OHe⁹⁺ at a bond length of 0.25: bounding the electron's mean position along the axis from both sides by a moment bootstrap

An electron moves around two fixed nuclei on the z axis: A, of charge 8, at z = −0.125, and B, of charge 2, at z = 0.125. Its distances are a from A and b from B. E is the ground-state energy. In atomic units, without the constant Coulomb energy between A and B,
  H = −∇²/2 + V, with V = −8/a − 2/b.
Take it as known from a trial state that E ≤ −39.8701. The trial state's other means are not bounds, however. The task is to bound the electron's mean position along the axis in the exact state, without a basis set.

Use the prolate spheroidal coordinates λ = 4(a + b) and μ = 4(a − b), and let p = λ² − μ², so that λ ≥ 1, −1 ≤ μ ≤ 1 and V = 48μ/p − 80λ/p. The lowest state is unique and has no nodes, so it is a function of λ and μ. With Δ = ∇²,
  |∇λ|² = 64(λ² − 1)/p, |∇μ|² = 64(1 − μ²)/p, ∇λ·∇μ = 0, Δλ = 128λ/p, Δμ = −128μ/p.
The quantity to bound is the mean of O = λμ/8. In the trial state, which comes from a large variational calculation, this mean is about −0.105 (computed).

Let ψ be the lowest state, ⟨X⟩ the mean of X with weight |ψ|², and g = ∇ ln ψ. For any function f, ⟨f(H − E)⟩ = 0, which after integrating by parts reads
  ⟨f|g|²/2 + f(V − E) − Δf/4⟩ = 0.
For any vector field Y, integrating by parts gives
  ⟨Y·g + div Y/2⟩ = 0,
where div(h∇v) = ∇h·∇v + hΔv. Here Y and ∇f must stay bounded near the charges, have no jumps, and grow at most like a power, so that no boundary term is left. The bootstrap keeps a few of these identities, forgets that they come from a wave function, and allows any probability distribution of the configuration and of g that satisfies them. The bound is the most extreme mean of any allowed distribution. An identity that this distribution already satisfies can't improve it alone. One that it violates may not either, if other distributions tie with it. To prove a bound, add the identities with multipliers, so that f and Y become sums. Completing the square in g gives
  ⟨f(V − E) − Δf/4 + div Y/2 − |Y|²/(2f)⟩ ≤ 0, provided that f ≥ 0.
As f ≥ 0, this stays true with E raised to −39.8701. Call the function in these brackets U. Then if O + U ≥ C everywhere, ⟨O⟩ ≥ C, and if O − U ≤ C everywhere, ⟨O⟩ ≤ C. “Proved” means that this was verified rigorously for all configurations by Bernstein subdivision. Proved bounds are rounded outwards. Limits are for ε → 0⁺, and a vanishing probability can still add to a mean that is large there. The distributions are rounded, so they meet even the kept identities only to within about 3% of their terms.

Each round scans a list of 26 simple identities for single additions, taking each f with its matching Y. It also looks for groups, by adding all the identities up to some degree and, if they gain, dropping the least useful in turn. It sets aside additions that gain too little, are numerically doubtful, or would bring more than 6 new identities or 14 in all. Of the rest it keeps the one with the largest estimate of ln(old gap/new gap)/(n + 1), even if another has a better bound. Here n is the number of identities added, and the gap is to the trial state's mean of O. Any other additions shown are picked afterwards, and only if their bounds are worse and don't nearly tie. The tests on the distributions also come afterwards, and play no part in the choice.

First the lower bound. Start with (1) and (2):
  (1) f = 1: ⟨|g|²⟩/2 + 48⟨μ/p⟩ − 80⟨λ/p⟩ − E = 0.
  (2) Y = ∇λ: ⟨∇λ·g⟩ + 64⟨λ/p⟩ = 0.
No bound is found with these alone, so the search first adds (3):
  (3) f = λ: ⟨λ|g|²⟩/2 − 32⟨λ/p⟩ − 80⟨λ²/p⟩ + 48⟨λμ/p⟩ − E⟨λ⟩ = 0.
With f = 0.00314λ − 0.0025 and Y = 0.004∇λ, ⟨O⟩ ≥ −0.5 is proved.
The allowed distribution with the smallest ⟨O⟩ is about this one (computed), which no wave function has:
  probability 1 at λ = 1.16, μ = −1 (on the axis, 0.020 from A), with g = −3.5∇λ
  probability 2.8ε at λ = 1/ε + 1, μ = −1 (far away, on the axis, on the side of A), with g = 0

Round 1. Some of the candidate identities, tested on this distribution with E = −39.8701:
  (4) Y = μ∇λ: ⟨μ∇λ·g⟩ + 64⟨λμ/p⟩ = 0.
    Here the left side is 224 − 215 ≈ 9.
  (5) Y = ∇μ: ⟨∇μ·g⟩ − 64⟨μ/p⟩ = 0.
    Here the left side is 0 + 185 ≈ 185.
  (6) Y = λ²∇μ: ⟨λ²∇μ·g⟩ − 64⟨λ²μ/p⟩ = 0.
    Here the left side is 0 + 249 ≈ 249.
  (7) Y = μ∇μ: ⟨μ∇μ·g⟩ + 32⟨1/p⟩ − 96⟨μ²/p⟩ = 0.
    Here the left side is 0 + 93 − 278 ≈ −185.
Adding identities to those kept so far would give (computed):
  (4): no gain (meaning under about 1% of what is left to gain)
  (5): ⟨O⟩ ≥ −0.35
  (6): ⟨O⟩ ≥ −0.22
  (7): ⟨O⟩ ≥ −0.29
Keep (6). With f = 0.00322λ − 0.00007 and Y = 0.0063∇λ + 0.0028λ²∇μ, ⟨O⟩ ≥ −0.223 is proved.

Round 2. Some of the candidate identities:
  (8) Y = λμ²∇λ: ⟨λμ²∇λ·g⟩ + 96⟨λ²μ²/p⟩ − 32⟨μ²/p⟩ = 0.
  (9) Y = λ∇λ: ⟨λ∇λ·g⟩ + 96⟨λ²/p⟩ − 32⟨1/p⟩ = 0.
  (10) f = λμ²: ⟨λμ²|g|²⟩/2 − 32⟨λ/p⟩ + 64⟨λμ²/p⟩ − 80⟨λ²μ²/p⟩ + 48⟨λμ³/p⟩ − E⟨λμ²⟩ = 0.
  (11) f = μ: ⟨μ|g|²⟩/2 + 32⟨μ/p⟩ − 80⟨λμ/p⟩ + 48⟨μ²/p⟩ − E⟨μ⟩ = 0.
Adding identities to those kept so far would give (computed):
  (9): ⟨O⟩ ≥ −0.206
  (8) and (10): ⟨O⟩ ≥ −0.175
  (4) and (11): ⟨O⟩ ≥ −0.212
  (5): ⟨O⟩ ≥ −0.219
Keep (8) and (10). Leaving one of them out would give, for example (computed):
  (8) alone: ⟨O⟩ ≥ −0.200
  (10) alone: ⟨O⟩ ≥ −0.202
With f = −0.00135 + 0.002λ + 0.002λμ² and Y = (0.0022 + 0.002λμ²)∇λ + 0.0015λ²∇μ, ⟨O⟩ ≥ −0.178 is proved.

Round 3. Some of the candidate identities:
  (12) Y = λ∇μ: ⟨λ∇μ·g⟩ − 64⟨λμ/p⟩ = 0.
Adding identities to those kept so far would give (computed):
  (12): ⟨O⟩ ≥ −0.169
  (4), (7), (9), (11) and (12): ⟨O⟩ ≥ −0.136
  (4): ⟨O⟩ ≥ −0.174
Keep (4), (7), (9), (11) and (12). Leaving one of them out would give, for example (computed):
  (4), (7), (9) and (11) alone: ⟨O⟩ ≥ −0.147
  (4), (7), (11) and (12) alone: ⟨O⟩ ≥ −0.158
With f = 0.0049 + 0.00518λ − 0.008μ + 0.001λμ² and Y = (0.00926 + 0.005λ − 0.007μ − 0.0002λμ²)∇λ + (0.008λ − 0.008μ − 0.0007λ²)∇μ, ⟨O⟩ ≥ −0.137 is proved.

Round 4. Some of the candidate identities:
  (13) f = λμ: ⟨λμ|g|²⟩/2 + 48⟨λμ²/p⟩ − 80⟨λ²μ/p⟩ − E⟨λμ⟩ = 0.
  (14) f = λ²: ⟨λ²|g|²⟩/2 + 32⟨1/p⟩ − 96⟨λ²/p⟩ − 80⟨λ³/p⟩ + 48⟨λ²μ/p⟩ − E⟨λ²⟩ = 0.
  (15) Y = λ²∇λ: ⟨λ²∇λ·g⟩ + 128⟨λ³/p⟩ − 64⟨λ/p⟩ = 0.
  (16) Y = λμ∇λ: ⟨λμ∇λ·g⟩ + 96⟨λ²μ/p⟩ − 32⟨μ/p⟩ = 0.
Adding identities to those kept so far would give (computed):
  (14) and (15): ⟨O⟩ ≥ −0.132
  (13) and (16): ⟨O⟩ ≥ −0.118
  (5): ⟨O⟩ ≥ −0.135
Keep (13) and (16). Leaving one of them out would give, for example (computed):
  (13) alone: ⟨O⟩ ≥ −0.121
  (16) alone: ⟨O⟩ ≥ −0.127
With f = 0.00915 + 0.00391λ − 0.0066μ − 0.0032λμ + 0.00013λμ² and Y = (0.01194 + 0.0043λ − 0.0085μ − 0.002λμ − 0.0003λμ²)∇λ + (0.008λ − 0.01μ + 0.0002λ²)∇μ, ⟨O⟩ ≥ −0.119 is proved.

Now the upper bound. Start with (1) and (2).
No bound is found with these alone, so the search first adds (3).
With f = 0.0035λ − 0.0027 and Y = 0.004∇λ, ⟨O⟩ ≤ 0.27 is proved.
The allowed distribution with the largest ⟨O⟩ is about this one (computed), which no wave function has:
  probability 0.774 at λ = 2.7, μ = 1 (on the axis, 0.21 from B), with g = −0.593∇λ
  probability 0.13 at λ = 1.12, μ = −1 (on the axis, 0.015 from A), with g = −3.28∇λ
  probability 0.096 at λ = 1.9, μ = 1 (on the axis, 0.11 from B), with g = −1.01∇λ

Round 1. Some of the candidate identities, tested on this distribution with E = −39.8701:
  (17) Y = λμ∇μ: ⟨λμ∇μ·g⟩ + 32⟨λ/p⟩ − 96⟨λμ²/p⟩ = 0.
    Here the left side is 0 + 31.2 − 93.5 ≈ −62.3.
  (12) as above.
    Here the left side is 0 + 10.9 ≈ 10.9.
  (11) as above.
    Here the left side is −32.9 − 11.2 + 13.6 + 32.2 + 29.5 ≈ 31.2.
  (4) as above.
    Here the left side is −8.3 − 10.9 ≈ −19.2.
Adding identities to those kept so far would give (computed):
  (17): ⟨O⟩ ≤ 0.10
  (12): no gain
  (4) and (11): ⟨O⟩ ≤ 0.25
Keep (17). With f = 0.0039 + 0.0032λ and Y = 0.01∇λ − 0.006λμ∇μ, ⟨O⟩ ≤ 0.1 is proved.
The allowed distribution with the largest ⟨O⟩ is about this one (computed), which no wave function has:
  probability 0.935 at λ = 1.96, μ = 0.46 (0.19 from B), with g = −0.983∇λ + 0.532∇μ
  probability 0.065 at λ = 1.06, μ = −0.93 (0.016 from A), with g = −1.37∇λ − 0.811∇μ

Round 2. Some of the candidate identities, tested on this distribution with E = −39.8701:
  (9) as above.
    Here the left side is −93 + 122 − 16 ≈ 13.
  (13) as above.
    Here the left side is 19.5 + 16.2 − 15.4 + 31.1 ≈ 51.4.
  (16) as above.
    Here the left side is −38.8 + 18.5 + 3.7 ≈ −16.6.
  (12) as above.
    Here the left side is 11.7 + 1.0 ≈ 12.7.
  (5) as above.
    Here the left side is 5.15 + 7.37 ≈ 12.52.
Adding identities to those kept so far would give (computed):
  (9): ⟨O⟩ ≤ 0.072
  (13) and (16): ⟨O⟩ ≤ 0.007
  (12): ⟨O⟩ ≤ 0.086
  (16): ⟨O⟩ ≤ 0.078
  (5): ⟨O⟩ ≤ 0.062
Keep (13) and (16). With f = 0.006 + 0.0021λ + 0.002λμ and Y = (0.01 − 0.0005λμ)∇λ − 0.003λμ∇μ, ⟨O⟩ ≤ 0.011 is proved.

Round 3. Adding identities to those kept so far would give (computed):
  (12): ⟨O⟩ ≤ −0.005
  (9): ⟨O⟩ ≤ −0.023
  (5): ⟨O⟩ ≤ −0.025
  (5) and (9): ⟨O⟩ ≤ −0.058
Keep (5) and (9). With f = 0.008 + 0.00495λ + 0.0026λμ and Y = (0.0105 + 0.005λ + 0.001λμ)∇λ + (0.008 − 0.0018λμ)∇μ, ⟨O⟩ ≤ −0.056 is proved.
The allowed distribution with the largest ⟨O⟩ is about this one (computed), which no wave function has:
  probability 0.83 at λ = 1.44, μ = −0.63 (0.10 from A), with g = −1.32∇λ − 0.754∇μ
  probability 0.17 at λ = 2.46, μ = 1 (on the axis, 0.18 from B), with g = −0.951∇λ − 0.13∇μ
  probability 0.14ε at λ = 1/ε + 1, μ = −1 (far away, on the axis, on the side of A), with g = −1.7∇λ − 0.766∇μ
  probability 0.1ε at λ = 1 + ε, μ = 1 (at B), with g = −1.06∇λ − 0.399∇μ

Round 4. Some of the candidate identities, tested on this distribution with E = −39.8701:
  (4) as above.
    Here the left side is 17.9 − 20.2 ≈ −2.3.
  (12) as above.
    Here the left side is −20.7 + 20.2 ≈ −0.5.
  (18) Y = λμ²∇μ: ⟨λμ²∇μ·g⟩ + 64⟨λμ/p⟩ − 128⟨λμ³/p⟩ = 0.
    Here the left side is −8.2 − 20.2 + 5.8 ≈ −22.6.
  (7) as above.
    Here the left side is 9.1 + 18.5 − 26.9 ≈ 0.7.
Adding identities to those kept so far would give (computed):
  (4): ⟨O⟩ ≤ −0.059
  (12): ⟨O⟩ ≤ −0.058
  (18): ⟨O⟩ ≤ −0.073
  (7): ⟨O⟩ ≤ −0.058
Keep (18). With f = 0.01386 + 0.00484λ + 0.00274λμ and Y = (0.0165 + 0.005λ + 0.0013λμ)∇λ + (0.013 − 0.00244λμ − 0.0009λμ²)∇μ, ⟨O⟩ ≤ −0.072 is proved.

Together, −0.119 ≤ ⟨O⟩ ≤ −0.072.